Is the CCSD density matrix that of any state? Chlorocyclobutadiene (C₄H₃Cl) with C1–C4 at 2 Å, (10e, 9o)

The model geometry is planar Cs, with these bond lengths in Å: C1–C2 1.33; C1–C4 1.56; C2–C3 1.55; C3–C4 1.33; C4–Cl 1.69; C1–H1 1.07; C2–H2 1.07; C3–H3 1.07. Angles: C4–C1–C2 89°, Cl–C4–C1 132°, H1–C1–C2 138°, H2–C2–C1 136°, H3–C3–C2 135°. From there C1–C4 is set to 2 Å, with the other exactly given coordinates fixed. H is the Coulomb Hamiltonian of 10 electrons in the 9 natural orbitals of a ¹A′ CASSCF/6-31G solution, with 17 inner orbitals (16 a′, 1 a″) kept full. This finite model is defined by its integrals in double precision, and its lower bounds say nothing about the continuum.

Orbitals (Cs labels; main atomic weights):
1 (a″): Cl 3pπ
2 (a′): σ(C2–C3); C2 2p 40%, C3 2p 35%
3 (a″): π(C–C); C3 2p 33%, C2 2p 25%, C4 2p 22%
4 (a′): σ(C1–C4); C4 2p 41%, C1 2p 38%
5 (a″): mixed π; C1 2p 29%, C4 2p 28%, C2 2p 25%
6 (a″): mixed π; C1 2p 33%, C4 2p 24%, C3 2p 21%
7 (a′): σ*(C1–C4); C4 2p 38%, C1 2p 36%
8 (a″): π*(C–C); C2 2p 29%, C3 2p 29%, C4 2p 22%
9 (a′): σ*(C2–C3); C2 2p 34%, C3 2p 27%, C3 2s 19%

The determinant Φ with occupations |222220000⟩ lies at −612.3643 hartree. E is H's lowest singlet eigenvalue, in millihartree (mEh) from there, and −E will be called the correlation energy. Which positivity conditions do the CCSD moments break, and does that take the CCSD energy below E?

Energy bounds are rounded outwards (lower ones down, upper ones up), and the Hartree–Fock, MP2, CCSD and CCSD(T) energies towards E. The bounds' gaps, and the percentages that follow, come from the printed numbers.

⟨H⟩ is linear in the one- and two-electron density matrices (the moments), so its minimum under conditions that every state obeys is a lower bound, here certified in interval arithmetic. The minimizing moments are called the optimum. With annihilators a, occupations n = a†a and their total N, ⟨B†B⟩ ≥ 0 for any linear combination B of monomials aa (D), a†a† (Q) or a†a (G). For aaa (T1) or a†aa (T2), the three-electron terms cancel in ⟨B†B + BB†⟩ ≥ 0. The moments are spin-invariant, and obey the sum rules ⟨X(N − 10)⟩ = ⟨XS_z⟩ = 0 for X = 1 or a†a.

Full CI (2,676 ¹A′ functions) gives a state Ψ with the leading weights |222220000⟩ 0.827, |222020200⟩ 0.040, |221211010⟩ 0.037, |222202000⟩ 0.024, |222111100⟩ 0.018, |222200020⟩ 0.0087. Ψ proves E ≤ −148.033 and is numerically exact, so a lower bound's gap to that is its own slack. MP2, CCSD (iterated from the CISD amplitudes) and CCSD(T) are floating-point values for the same H, on the restricted Hartree–Fock solution that Φ relaxes to. Its HOMO–LUMO gap is 0.47 hartree. In mEh from Φ, it lies at −0.352, MP2 at −95.214, CCSD at −146.448 and CCSD(T) at −147.490.

The CCSD moments are symmetrized matrix elements between its left (Λ) and right states. They obey the sum rules and give its energy, but since the two states differ, squares need not be positive. Like the optima, they are uncertified. In this selection, n with no arrow counts both spins, and S is an orbital's spin.
rounded mean of | Ψ | CCSD | DQG+T1+T2 | DQG
n₁ | 2.000 | 2.000 | 2.000 | 2.000
n₂ | 1.971 | 1.972 | 1.970 | 1.963
n₃ | 1.921 | 1.921 | 1.920 | 1.915
n₄ | 1.879 | 1.881 | 1.875 | 1.859
n₅ | 1.860 | 1.864 | 1.855 | 1.833
n₆ | 0.138 | 0.134 | 0.143 | 0.165
n₇ | 0.121 | 0.119 | 0.125 | 0.142
n₈ | 0.082 | 0.081 | 0.084 | 0.087
n₉ | 0.028 | 0.027 | 0.029 | 0.037
a†₇↑a†₇↓a₄↓a₄↑ | −0.206 | −0.206 | −0.207 | −0.208
a†₆↑a†₆↓a₅↓a₅↑ | −0.157 | −0.156 | −0.158 | −0.147
a†₈↑a†₈↓a₅↓a₅↑ | −0.094 | −0.091 | −0.095 | −0.106
S₆·S₈ | −0.028 | −0.029 | −0.027 | −0.028
S₃·S₅ | −0.027 | −0.029 | −0.027 | −0.029

An eigenvalue is the least value of a condition's mean square over B with coefficients of norm 1. For the CCSD moments:
condition | eigenvalue | its operator B
D | −0.00073 | 0.83 a₇↓a₇↑ − 0.43 a₆↓a₆↑ − 0.24 a₈↓a₈↑ + 0.18 a₄↓a₄↑ + …
Q | −0.00071 | 0.82 a†₄↑a†₄↓ − 0.39 a†₅↑a†₅↓ − 0.35 a†₃↑a†₃↓ + 0.18 a†₇↑a†₇↓ + …
G | −0.0011 | 0.51 a†₅↑a₆↑ + 0.51 a†₅↓a₆↓ + 0.45 a†₄↑a₇↑ + 0.45 a†₄↓a₇↓ − 0.11 a†₂↑a₉↑ + …
T1 | −0.00068 | 0.83 a₇↓a₇↑a₁↑ − 0.44 a₆↓a₆↑a₁↑ − 0.25 a₈↓a₈↑a₁↑ + 0.18 a₄↓a₄↑a₁↑ + …
T2 | −0.0016 | 0.36 n₈↑a₅↑ + 0.35 n₆↑a₅↑ + 0.33 n₆↓a₅↑ + 0.25 a†₆↑a₈↑a₃↑ + 0.23 n₈↓a₅↑ + …

CCSD violates D, for example on orbitals 3 [π(C–C)], 5 [mixed π] and 8 [π*(C–C)]. Take B₁ = a₃↓a₃↑, B₂ = a₅↓a₅↑ and B₃ = a₈↓a₈↑.
rounded mean of | Ψ | CCSD
B₁†B₁ = n₃↑n₃↓ | 0.93613 | 0.93507
B₂†B₂ = n₅↑n₅↓ | 0.89882 | 0.89990
B₃†B₃ = n₈↑n₈↓ | 0.01623 | 0.01478
B₁†B₂ = a†₃↑a†₃↓a₅↓a₅↑ | 0.02076 | 0.02149
B₁†B₃ = a†₃↑a†₃↓a₈↓a₈↑ | −0.07278 | −0.07592
B₂†B₃ = a†₅↑a†₅↓a₈↓a₈↑ | −0.09384 | −0.09080
For B = 3B₁ + 4B₂ + 37B₃, the last column gives ⟨B†B⟩ = 9×0.93507 + 16×0.89990 + 1369×0.01478 + 24×0.02149 − 222×0.07592 − 296×0.09080 = −0.16743, against 1.58960 in Ψ.

CCSD violates Q, for example on orbitals 4 [σ(C1–C4)], 5, 6 [mixed π] and 7 [σ*(C1–C4)]. Take B₁ = a†₆↑a†₇↓, B₂ = a†₆↓a†₇↑ and B₃ = a†₄↑a†₅↓.
rounded mean of | Ψ | CCSD
B₁†B₁ = (1−n₆↑)(1−n₇↓) = 1 − n₆↑ − n₇↓ + n₆↑n₇↓ | 0.88435 | 0.88312
B₂†B₂ = (1−n₆↓)(1−n₇↑) = 1 − n₆↓ − n₇↑ + n₆↓n₇↑ | 0.88435 | 0.88312
B₃†B₃ = (1−n₄↑)(1−n₅↓) = 1 − n₄↑ − n₅↓ + n₄↑n₅↓ | 0.01393 | 0.00974
B₁†B₂ = a₇↓a₆↑a†₆↓a†₇↑ = a†₆↓a†₇↑a₇↓a₆↑ | −0.00900 | −0.00967
B₁†B₃ = a₇↓a₆↑a†₄↑a†₅↓ = a†₄↑a†₅↓a₇↓a₆↑ | 0.05973 | 0.06247
B₂†B₃ = a₇↑a₆↓a†₄↑a†₅↓ = a†₄↑a†₅↓a₇↑a₆↓ | −0.07403 | −0.07047
For B = B₁ − B₂ − 13B₃, the last column gives ⟨B†B⟩ = 0.88312 + 0.88312 + 169×0.00974 + 2×0.00967 − 26×0.06247 − 26×0.07047 = −0.02480, against 0.66311 in Ψ.

CCSD violates G, for example on orbitals 3 [π(C–C)], 4 [σ(C1–C4)], 7 [σ*(C1–C4)] and 8 [π*(C–C)]. Take B₁ = a†₈↓a₄↓ and B₂ = a†₃↑a₇↑.
rounded mean of | Ψ | CCSD
B₁†B₁ = n₄↓(1−n₈↓) = n₄↓ − n₄↓n₈↓ | 0.90190 | 0.90097
B₂†B₂ = (1−n₃↑)n₇↑ = n₇↑ − n₃↑n₇↑ | 0.00340 | 0.00115
B₁†B₂ = a†₄↓a₈↓a†₃↑a₇↑ = a†₃↑a†₄↓a₈↓a₇↑ | 0.03064 | 0.03319
In the last column the cross term's size exceeds the Cauchy–Schwarz limit √(0.90097×0.00115) = 0.03219. For B = B₁ − 24B₂, ⟨B†B⟩ = 0.90097 + 576×0.00115 − 48×0.03319 = −0.02975, against 1.38958 in Ψ.

CCSD violates T1, for example on orbitals 1 [Cl 3pπ], 3 [π(C–C)], 5 [mixed π] and 8 [π*(C–C)]. Take B₁ = a₃↓a₃↑a₁↑, B₂ = a₅↓a₅↑a₁↑ and B₃ = a₈↓a₈↑a₁↑ (braces are anticommutators).
rounded mean of | Ψ | CCSD
{B₁†, B₁} = n₁↑n₃↑n₃↓ + (1−n₁↑)(1−n₃↑)(1−n₃↓) = 1 − n₁↑ − n₃↑ − n₃↓ + n₁↑n₃↑ + n₁↑n₃↓ + n₃↑n₃↓ | 0.93598 | 0.93493
{B₂†, B₂} = n₁↑n₅↑n₅↓ + (1−n₁↑)(1−n₅↑)(1−n₅↓) | 0.89868 | 0.89977
{B₃†, B₃} = n₁↑n₈↑n₈↓ + (1−n₁↑)(1−n₈↑)(1−n₈↓) | 0.01626 | 0.01482
{B₁†, B₂} = [n₁↑ + (1−n₁↑)]a†₃↑a†₃↓a₅↓a₅↑ = a†₃↑a†₃↓a₅↓a₅↑ | 0.02076 | 0.02149
{B₁†, B₃} = [n₁↑ + (1−n₁↑)]a†₃↑a†₃↓a₈↓a₈↑ = a†₃↑a†₃↓a₈↓a₈↑ | −0.07278 | −0.07592
{B₂†, B₃} = [n₁↑ + (1−n₁↑)]a†₅↑a†₅↓a₈↓a₈↑ = a†₅↑a†₅↓a₈↓a₈↑ | −0.09384 | −0.09080
For B = 3B₁ + 4B₂ + 38B₃, the last column gives ⟨B†B + BB†⟩ = 9×0.93493 + 16×0.89977 + 1444×0.01482 + 24×0.02149 − 228×0.07592 − 304×0.09080 = −0.18643, against 1.65918 in Ψ.

CCSD violates T2, for example on orbitals 1 [Cl 3pπ], 4 [σ(C1–C4)], 5, 6 [mixed π] and 7 [σ*(C1–C4)]. Take B₁ = a†₁↓a₇↑a₆↓, B₂ = a†₁↓a₇↓a₆↑, B₃ = a†₁↓a₅↑a₄↓ and B₄ = a†₁↓a₅↓a₄↑.
rounded mean of | Ψ | CCSD
{B₁†, B₁} = (1−n₁↓)n₆↓n₇↑ + n₁↓(1−n₆↓)(1−n₇↑) = n₁↓ − n₁↓n₆↓ − n₁↓n₇↑ + n₆↓n₇↑ | 0.88431 | 0.88307
{B₂†, B₂} = (1−n₁↓)n₆↑n₇↓ + n₁↓(1−n₆↑)(1−n₇↓) | 0.88428 | 0.88304
{B₃†, B₃} = (1−n₁↓)n₄↓n₅↑ + n₁↓(1−n₄↓)(1−n₅↑) | 0.01405 | 0.00987
{B₄†, B₄} = (1−n₁↓)n₄↑n₅↓ + n₁↓(1−n₄↑)(1−n₅↓) | 0.01404 | 0.00985
{B₁†, B₂} = [(1−n₁↓) + n₁↓]a†₆↓a†₇↑a₇↓a₆↑ = a†₆↓a†₇↑a₇↓a₆↑ | −0.00900 | −0.00967
{B₁†, B₃} = [(1−n₁↓) + n₁↓]a†₆↓a†₇↑a₅↑a₄↓ = a†₆↓a†₇↑a₅↑a₄↓ | 0.05973 | 0.06247
{B₁†, B₄} = [(1−n₁↓) + n₁↓]a†₆↓a†₇↑a₅↓a₄↑ = a†₆↓a†₇↑a₅↓a₄↑ | −0.07403 | −0.07047
{B₂†, B₃} = [(1−n₁↓) + n₁↓]a†₆↑a†₇↓a₅↑a₄↓ = a†₆↑a†₇↓a₅↑a₄↓ | −0.07403 | −0.07047
{B₂†, B₄} = [(1−n₁↓) + n₁↓]a†₆↑a†₇↓a₅↓a₄↑ = a†₆↑a†₇↓a₅↓a₄↑ | 0.05973 | 0.06247
{B₃†, B₄} = [(1−n₁↓) + n₁↓]a†₄↓a†₅↑a₅↓a₄↑ = a†₄↓a†₅↑a₅↓a₄↑ | −0.00897 | −0.00964
For B = B₁ − B₂ − 7B₃ + 7B₄, the last column gives ⟨B†B + BB†⟩ = 0.88307 + 0.88304 + 49×0.00987 + 49×0.00985 + 2×0.00967 − 14×0.06247 − 14×0.07047 − 14×0.07047 − 14×0.06247 + 98×0.00964 = −0.02587, against 0.29678 in Ψ.

The lower bounds L are:
conditions | L | gap over −E | seconds
DQ | −1635.581 | 1005% | 0.4
DQG | −168.160 | 14% | 0.6
DQG+T1 | −156.252 | 5.6% | 1.2
DQG+T1+T2 | −149.708 | 1.1% | 13
Each comes with an identity ⟨H⟩ − L = a sum of squares, which holds for any moments that obey the sum rules. Split by condition, the certificates found give, in mEh:
certificate | moments | D | Q | G | T1 | T2 | rounding | ⟨H⟩ − L
DQ | Ψ | 101.074 | 1386.474 | – | – | – | 0.000 | 1487.548
DQ | CCSD | 100.297 | 1388.837 | – | – | – | −0.001 | 1489.133
DQG | Ψ | 2.156 | 2.001 | 15.969 | – | – | 0.001 | 20.127
DQG | CCSD | 2.189 | 2.079 | 17.445 | – | – | −0.001 | 21.712
DQG+T1 | Ψ | 0.102 | 0.210 | 3.971 | 3.935 | – | 0.001 | 8.219
DQG+T1 | CCSD | 0.057 | 0.049 | 5.735 | 3.963 | – | 0.000 | 9.804
DQG+T1+T2 | Ψ | 0.011 | 0.011 | 0.539 | 0.000 | 1.113 | 0.001 | 1.675
DQG+T1+T2 | CCSD | 0.010 | 0.005 | 1.194 | 0.000 | 2.052 | −0.001 | 3.260

CCSD is at least 1.585 mEh above E (about 1.1% of −E), although no state has its moments. CCSD(T) is at least 0.543 mEh above E (about 0.37% of −E). MP2 is at least 52.819 mEh above E (about 36% of −E).